Electrons at fillings 1/4, 2/5 and 5/7 of the n = 3 Landau level, in an inversion layer

Spin-polarized electrons on the infinite plane are confined to the n = 3 Landau level, with ν particles per flux quantum. Lengths are in magnetic lengths ℓ, and energies in e²/ℓ. The Coulomb law is averaged over a frozen Fang–Howard profile of density ∝ z² exp(−z/0.6). The pair potential v(r) has the transform v̂(k) = (2π/k)(8 + 5.4k + 1.08k²)/(8(1 + 0.6k)³). The level's form factor is F = 1 − (3/2)x + (3/8)x² − (1/48)x³, with x = k². We bound ε, the least interaction energy per particle less the uniform mean field, in this projected model.

Bounds are rounded outwards: lower ones and their terms down, and upper ones (the trial states' energies) up. Gaps and percentages come from the printed numbers.

The guiding centres Rⱼ have a structure factor s = ⟨|Σⱼ exp(ik·Rⱼ)|²⟩/N ≥ 0, averaged over angles and without the mean density's peak. Write x = k² and [f] = ∫s f exp(−x/2) dx. A particle has on average aₘ = 2ν − 2(−1)ᵐ + [Lₘ] ≥ 0 partners of relative angular momentum m, with Laguerre's Lₘ(x). The statistics make aₘ = 0 for even m. Pairs of holes can't be negative in number either, so aₘ ≥ 8 − 4/ν for odd m. With U = (1 − (3/2)x + (3/8)x² − (1/48)x³)² v̂/(4π), ε = ε₀ + [U]/2, where ε₀ = −½∫U exp(−x/2) dx = −0.20169, rounded down. Since s ≥ 0, any W ≤ U has [W] ≤ [U]. A certificate is a W whose moment the constraints bound from below. Interval arithmetic proves each inequality for all x > 0.

Those are the pair constraints. For three-fermion operators O, ⟨O†O + OO†⟩ ≥ 0 gives matrix conditions on the same unknowns. T2 is for a pair with odd m and a hole with angular momentum j about it, up to some m + j. Its diagonal is aₘ/4 + [ψ] ≥ 1, where ψ = 2(i!/(i + l)!) xˡ Lᵢ⁽ˡ⁾(x)² exp(−x/2), i = min(m, j) and l = |m − j|. T1 is for three particles, up to some total angular momentum, and starts with 3a₁ + a₃ ≥ 16 − 16/(3ν).

ν = 1/4.
W = 0.0133L₀ + 0.0055L₂ + 0.002L₃ + 0.0058L₄ + 0.0046L₅ + 0.0082L₆ + 0.0026L₇ = 0.042 − 0.1306x + 0.2699x²/2 − 0.3262x³/6 + 0.2428x⁴/24 − 0.1084x⁵/120 + 0.0264x⁶/720 − 0.0026x⁷/5040 ≤ U

x | 0.5 | 0.8 | 2 | 4.4 | 7 | 10.2 | 15
U | 0.04400 | 0.00023 | 0.05534 | 0.00082 | 0.1217 | 0.1944 | 1.097
W | 0.00425 | −0.00009 | 0.02091 | 0.00050 | 0.08933 | 0.1934 | 0.6613

So [W] = 0.0472 − 0.084ν + 0.002a₃ + 0.0046a₅ + 0.0026a₇, and ε ≥ −0.20169 + 0.01310 = −0.18859.

ν = 2/5. Use T2 for m = 5 and j = 4, with ψ = (2/5)x(5 − 10x + 5x² − (5/6)x³ + (1/24)x⁴)² exp(−x/2). The optimum with pair constraints alone violates it, with a₅/4 + [ψ] = 0.723.
W = 0.00751L₀ + 0.00462L₂ + 0.00285L₄ + 0.0022L₅ + 0.00628L₆ + 0.00127L₇ + 0.00268ψ = 0.02473 − 0.07821x + 0.16459x²/2 − 0.20345x³/6 + 0.1525x⁴/24 − 0.06655x⁵/120 + 0.01517x⁶/720 − 0.00127x⁷/5040 + 0.00268ψ ≤ U

x | 0.5 | 0.8 | 2 | 4.6 | 7 | 10.4 | 15
U | 0.04400 | 0.00023 | 0.05534 | 3×10⁻⁶ | 0.1217 | 0.1792 | 1.097
W | 0.00289 | −0.00008 | 0.01225 | −0.00001 | 0.09351 | 0.1790 | 1.092

So [W] = 0.03826 − 0.04946ν + 0.00153a₅ + 0.00127a₇ + 0.00268(a₅/4 + [ψ] − 1), and ε ≥ −0.20169 + 0.00923 = −0.19246.

ν = 5/7.
W = 0.01L₀ + 0.0056L₂ + 0.0008L₃ + 0.0041L₄ + 0.0029L₅ + 0.0072L₆ + 0.0021L₇ = 0.0327 − 0.1024x + 0.2137x²/2 − 0.2637x³/6 + 0.2001x⁴/24 − 0.0902x⁵/120 + 0.0219x⁶/720 − 0.0021x⁷/5040 ≤ U

x | 0.5 | 0.8 | 2 | 4.7 | 7 | 10.5 | 15
U | 0.04400 | 0.00023 | 0.05534 | 0.00029 | 0.1217 | 0.1708 | 1.097
W | 0.00322 | −0.00016 | 0.01494 | −2×10⁻⁶ | 0.09712 | 0.1674 | 0.7692

So [W] ≥ 0.00940 + 0.0008(a₃ − 12/5) + 0.0029(a₅ − 12/5) + 0.0021(a₇ − 12/5), and ε ≥ −0.20169 + 0.00470 = −0.19699.

Upper bounds come from Hartree–Fock states. Uniform occupation gives νε₀, and each density wave adds its direct energy less its exchange.

State | ν = 1/4 | ν = 2/5 | ν = 5/7
uniform occupation | −0.0504 | −0.0806 | −0.1440
stripes | −0.1641 (period 7.1) | −0.1762 (period 7.1) | −0.1881 (period 7.1)
triangular Wigner crystal | −0.1590 | −0.1689 | −0.1850 (of holes)
triangular crystal of 2-particle bubbles | −0.1732 | −0.1695 | −0.1899 (of holes)
triangular crystal of 3-particle bubbles | −0.1692 | −0.1776 | −0.1908 (of holes)
triangular crystal of 4-particle bubbles | −0.1498 | −0.1785 | −0.1860 (of holes)
triangular crystal of 5-particle bubbles | −0.1224 | −0.1732 | −0.1779 (of holes)

Optimized lower bounds follow, first from the pair constraints up to a given m, and last with one group of them left out.

Constraints | ν = 1/4 | ν = 2/5 | ν = 5/7 | Time
s ≥ 0 alone | −0.2017 | −0.2017 | −0.2017 | –
m ≤ 1 | −0.2017 | −0.2017 | −0.2017 | 0.05 s
m ≤ 3 | −0.2017 | −0.2017 | −0.2017 | 0.05 s
m ≤ 5 | −0.2017 | −0.2017 | −0.2017 | 0.06 s
m ≤ 7 | −0.1884 | −0.1928 | −0.1969 | 0.1 s
m ≤ 11 | −0.1856 | −0.1925 | −0.1963 | 0.1 s
m ≤ 15 | −0.1855 | −0.1925 | −0.1963 | 0.1 s
m ≤ 19 | −0.1855 | −0.1925 | −0.1963 | 0.2 s
pairs and T1 to 15 | −0.1855 | −0.1906 | −0.1963 | 0.3 s
pairs and T2 to 4 | −0.1855 | −0.1925 | −0.1963 | 0.3 s
pairs and T2 to 10 | −0.1844 | −0.1890 | −0.1954 | 0.8 s
pairs and T1 to 15 and T2 to 16 | −0.1841 | −0.1881 | −0.1952 | 1.7 s
m ≤ 19 without the statistics' zeros | −0.1856 | −0.1925 | −0.1963 | –
m ≤ 19 without aₘ ≥ 0 | −0.1918 | −0.1938 | −0.1963 | –
m ≤ 19 without hole pairs | – | – | −0.1980 | –

With gaps relative to the best trial state's gain over uniform occupation:
At ν = 1/4, −0.1841 ≤ ε ≤ −0.1732 (8.9%); T1 and T2 close 11% of the gap that pairs leave.
At ν = 2/5, −0.1881 ≤ ε ≤ −0.1785 (9.8%); T1 and T2 close 31% of the gap that pairs leave.
At ν = 5/7, −0.1952 ≤ ε ≤ −0.1908 (9.4%); T1 and T2 close 20% of the gap that pairs leave.

The first amplitudes at the relaxations' optima are uncertified, and 0 means under 0.0005.

m | 1 | 3 | 5 | 7
pseudopotential Vₘ | 0.286 | 0.252 | 0.228 | 0.201
ν = 1/4: aₘ with pair constraints | 1.23 | 0 | 0 | 0
with T1 and T2 | 1.25 | 0 | 0 | 0
in the best trial state | 1.00 | 0.05 | 0.28 | 0.75
ν = 2/5: aₘ with pair constraints | 2.00 | 0.95 | 0 | 0
with T1 and T2 | 1.81 | 0.92 | 0.56 | 0.45
in the best trial state | 1.82 | 1.04 | 0.90 | 1.04
ν = 5/7: aₘ with pair constraints | 3.03 | 2.40 | 2.40 | 2.40
with T1 and T2 | 2.97 | 2.49 | 2.40 | 2.40
in the best trial state | 3.00 | 2.61 | 2.46 | 2.59